The order of the low levels of CHeH⁷⁺ (isosceles triangle with apex angle 90°, R = 0.8 bohr)

Two electrons move in the continuum around fixed nuclei: C and He are each a distance R from H, at an angle of 90°, where R = 0.8. In atomic units Ĥ = h₁ + h₂ + 1/r₁₂, with h = −∇²/2 − 6/r_C − 1/r_H − 2/r_He. Energies omit the nuclear repulsion, 2/0.8 + 6/0.8 + 12/1.131 ≈ 20.61. The point group is Cs, with C at (0.32, 0, 0), H at (−0.35, −0.44, 0) and He at (−0.79, 0.22, 0). Levels are numbered 1¹A′, 2¹A′, … in each sector. How much of their order can be proved?

Bounds are rounded outwards (lower ones down, upper ones up). Gaps come from the printed numbers.

The states of h below −1.91 are counted by the eigenvalues above 1 of its Birman–Schwinger kernel. Expanding that in 1950 Sturmians, with a bound on the rest, shows that eigenvalue number 31 is at most 0.97, so there are only 30: 20×a′ + 10×a″. Gaussian orbitals |i⟩ approximate those, and 11×a′ + 4×a″ more allow for correlation. Bounds on their residuals prove h ≥ Σ eᵢ|i⟩⟨i| − 1.91(1 − P), where P projects on all 45. These are the main ones used below, with their radius about the centre of charge, their mean inverse distance from each kind of centre (which shows where they sit) and their e:

orbital | √⟨r²⟩ | ⟨1/r_C⟩ | ⟨1/r_H⟩ | ⟨1/r_He⟩ | e
1a′ | 0.424 | 6.01 | 1.27 | 0.89 | −21.085
2a′ | 0.761 | 1.43 | 1.82 | 1.90 | −9.237
3a′ | 0.848 | 1.53 | 1.40 | 1.02 | −7.458
1a″ | 0.856 | 1.58 | 1.10 | 0.87 | −7.178
4a′ | 1.1 | 1.60 | 0.82 | 0.64 | −6.522
5a′ | 1.1 | 1.25 | 1.09 | 1.74 | −5.587

Without repulsion a configuration has its bare energy, the sum of its e. A state with an electron outside P is only known to lie above −21.085 − 1.91 = −22.995, a ceiling on every bound from these orbitals. Bazley's projection restores part of the repulsion: by Cauchy–Schwarz, 1/r₁₂ is at least the operator that is (Q r₁₂ Q)⁻¹ on a set Q of configurations and 0 elsewhere, so that replacement lowers every level. Here Q holds all 2025 products, and the true Ĥ in the same space gives upper bounds (23 s). Each gap is relative to the level's distance below the one-electron ion at −21.033.

level | leading configuration (uncertified) | its bare energy | lower | upper | gap
1¹A′ | (1a′)² 99% | −21.085 − 21.085 = −42.170 | −38.860 | −38.470 | 2.2%
1³A′ | 1a′ 2a′ 99% | −21.085 − 9.237 = −30.322 | −29.148 | −29.077 | 0.88%
2¹A′ | 1a′ 2a′ 97% | −21.085 − 9.237 = −30.322 | −29.019 | −28.915 | 1.3%
2³A′ | 1a′ 3a′ 98% | −21.085 − 7.458 = −28.543 | −27.237 | −27.166 | 1.2%
3¹A′ | 1a′ 3a′ 96% | −21.085 − 7.458 = −28.543 | −27.115 | −27.019 | 1.6%
1³A″ | 1a′ 1a″ 98% | −21.085 − 7.178 = −28.263 | −26.926 | −26.853 | 1.3%
1¹A″ | 1a′ 1a″ 96% | −21.085 − 7.178 = −28.263 | −26.796 | −26.694 | 1.8%
3³A′ | 1a′ 4a′ 97% | −21.085 − 6.522 = −27.607 | −26.388 | −26.320 | 1.3%
4¹A′ | 1a′ 4a′ 96% | −21.085 − 6.522 = −27.607 | −26.225 | −26.119 | 2.1%
4³A′ | 1a′ 5a′ 96% | −21.085 − 5.587 = −26.672 | −25.623 | −25.539 | 1.9%
5¹A′ | 1a′ 5a′ 94% | −21.085 − 5.587 = −26.672 | −25.515 | −25.396 | 2.7%

The same calculation puts every other level at −24.810 or above, so exactly 6·1 + 5·3 = 21 states lie lower, counting each level's spin and spatial degeneracy. The proved order is 1¹A′ < 1³A′ < 2¹A′ < 2³A′ < 3¹A′ < 1³A″ < 1¹A″ < 3³A′ < 4¹A′ < 4³A′ < 5¹A′.

Separate Temple–Lehmann bounds with correlated Gaussians narrow 1¹A′ to [−38.4831955, −38.4831293], 1³A′ to [−29.081165, −29.080364], 2¹A′ to [−28.9220, −28.9198] and 1³A″ to [−26.85779, −26.85642].

Where one configuration makes up at least half of both a triplet and a singlet of the same symmetry, the best of these enclosures test Hund's rule. The means are those of the pure configuration in each spin:

configuration | levels | ⟨r₁₂⟩ | ⟨1/r₁₂⟩ | singlet − triplet | lower level
1a′ 2a′ | 1³A′, 2¹A′ | 0.951, 0.919 | 1.23, 1.43 | [0.158364, 0.161365] | triplet
1a′ 3a′ | 2³A′, 3¹A′ | 0.868, 0.823 | 1.38, 1.59 | [0.051, 0.218] | triplet
1a′ 1a″ | 1³A″, 1¹A″ | 0.847, 0.797 | 1.42, 1.65 | [0.06042, 0.16379] | triplet
1a′ 4a′ | 3³A′, 4¹A′ | 0.930, 0.902 | 1.28, 1.55 | [0.095, 0.269] | triplet
1a′ 5a′ | 4³A′, 5¹A′ | 1.17, 1.15 | 1.09, 1.25 | [0.024, 0.227] | triplet